A one-dimensional cluster A₃B₂ with contact forces

The real line holds three bosons A of mass 2 and two bosons B of mass 1. H = Σpᵢ²/2mᵢ + Σgᵢⱼδ(xᵢ − xⱼ) over ten pairs (ħ = 1), where g(AA) = −1, g(AB) = −1 and g(BB) = −4. Is A₃B₂ stable, and where is the bottom E of its spectrum?

Decimal bounds, including those on the margin of stability, are rounded outwards (lower ones down, upper ones up). Percentages come from the printed bounds.

A pair of reduced mass μ has the cusp exp(−κ|x|), with κ = −μg: κ(AA) = 1 × 1 = 1, κ(AB) = 1 × 2/3 = 2/3 and κ(BB) = 4 × 1/2 = 2. So A₂ is bound at −½ × 1 × 1 = −1/2, AB is bound at −½ × 2/3 × 1 = −1/3 and B₂ is bound at −½ × 2 × 4 = −4.

Hall–Post: the internal kinetic energy is the sum of the pairs' relative ones with weights (mᵢ + mⱼ)/8, and each weight divides that pair's energy. That gives E ≥ −3 × (1/2)/(1/2) − 6 × (1/3)/(3/8) − 4/(1/4) = −73/3 ≥ −24.3334.

Barta: E is at least the least Hψ/ψ of any positive ψ. The product ψ of the ten cusps cancels every δ, and decays in each gap at the rate a = Σκ of the pairs spanning it. With vᵢ = −∂ᵢ ln ψ/mᵢ, the six orderings up to reflection have
ordering | a | v | Hψ/ψ = −Σ½mv² | probability
AAABB | 10/3, 14/3, 4, 4 | −5/3, −2/3, 1/3, 0, 4 | −25/9 − 4/9 − 1/9 − 8 = −34/3 | 162/569
AABAB | 10/3, 14/3, 6, 4 | −5/3, −2/3, −4/3, 1, 4 | −25/9 − 4/9 − 8/9 − 1 − 8 = −118/9 | 108/569
AABBA | 10/3, 14/3, 6, 10/3 | −5/3, −2/3, −4/3, 8/3, 5/3 | −25/9 − 4/9 − 8/9 − 32/9 − 25/9 = −94/9 | 648/2845
ABAAB | 10/3, 6, 6, 4 | −5/3, −8/3, 0, 1, 4 | −25/9 − 32/9 − 1 − 8 = −46/3 | 84/569
ABABA | 10/3, 6, 6, 10/3 | −5/3, −8/3, 0, 8/3, 5/3 | −25/9 − 32/9 − 32/9 − 25/9 = −38/3 | 252/2845
BAAAB | 4, 6, 6, 4 | −4, −1, 0, 1, 4 | −8 − 1 − 1 − 8 = −18 | 35/569
The least value, in BAAAB, proves E ≥ −18. The probabilities go as 1/Πa, halved for ABABA and BAAAB with no separate mirror image, and averaging gives E ≤ −7162/569 ≤ −12.5869.

The v need not be a gradient. Squaring ∂ᵢ + mᵢvᵢ proves E ≥ −max Σ½mv² whenever the separation speeds of two neighbours, before and after their exchange, add up to at least −2g: 2 for AA, 2 for AB and 8 for BB. The optimum rounds to this, with v reversed and negated in mirror images.
ordering | v | Σ½mv²
AAABB | −1.75, −0.75, 0.25, 0.25, 4.25 | 12.75
AABAB | −1.79, −0.79, −0.9, 1.1, 3.84 | 12.816
AABBA | −1.87, −0.87, −1.26, 2.74, 2 | 12.8014
ABAAB | −1.8, −2.08, 0.03, 1.03, 3.55 | 12.76625
ABABA | −1.87, −2.39, 0, 2.39, 1.87 | 12.7059
BAAAB | −3.28, −1, 0, 1, 3.28 | 12.7584
In AAABB, for instance, AA has 2 × 1 = 2, AB has 0 + 2 = 2 with AABAB and BB has 2 × 4 = 8. Hence E ≥ −12.816.

For an upper bound, let the rate in a gap depend freely on the two groups that it separates: a = 3.6 for A–A₂B₂, 3.9 for B–A₃B, 5 for A₂–AB₂, 6 for AB–A₂B and 4.3 for B₂–A₃.
ordering | probability, rounded to sum to 1 | v | Σ½mv² | contacts Σga
AAABB | 0.2710 | −1.8, −0.7, 0.35, 0.4, 3.9 | 11.54 | −3.6 − 5 − 4.3 − 15.6 = −28.5
AABAB | 0.1943 | −1.8, −0.7, −1, 1.05, 3.9 | 12.94 | −3.6 − 5 − 6 − 3.9 = −18.5
AABBA | 0.2104 | −1.8, −0.7, −1, 2.4, 1.8 | 10.35 | −3.6 − 5 − 24 − 3.6 = −36.2
ABAAB | 0.1619 | −1.8, −2.4, 0, 1.05, 3.9 | 14.83 | −3.6 − 6 − 6 − 3.9 = −19.5
ABABA | 0.0877 | −1.8, −2.4, 0, 2.4, 1.8 | 12.24 | −3.6 − 6 − 6 − 3.6 = −19.2
BAAAB | 0.0747 | −3.9, −1.05, 0, 1.05, 3.9 | 17.42 | −3.9 − 6 − 6 − 3.9 = −19.8
The unrounded entries give E ≤ −12.6627, and sums of 3, 8 and 24 such functions, with identical particles told apart and then symmetrized, give −12.6831, −12.7103 and −12.7157 (4.7 s).

Against E ≤ −12.7157, relative gaps are 91% for Hall–Post, 42% for Barta and 0.45% for the unrounded v, whose bound is −12.7725 (10 ms). Uncertified, the optimum's multipliers (and the trial state) give probability 0.261 (0.264) to AAABB, 0.187 (0.204) to AABBA and 0.195 (0.193) to AABAB, the trial state's three likeliest orderings, while ⟨δ⟩ is 1.88 (1.89) for AA, 1.74 (1.72) for AB and 2.37 (2.36) for BB.

The same bound on the fragments gives thresholds of at least −8.1766 for A + A₂B₂, −6 for B₂ + A₃, at least −5.9036 for A₂ + AB₂, at least −4.1478 for B + A₃B and at least −1.8830 for AB + A₂B. So A₃B₂ is stable, by at least 4.5391, or about 36% of |E|.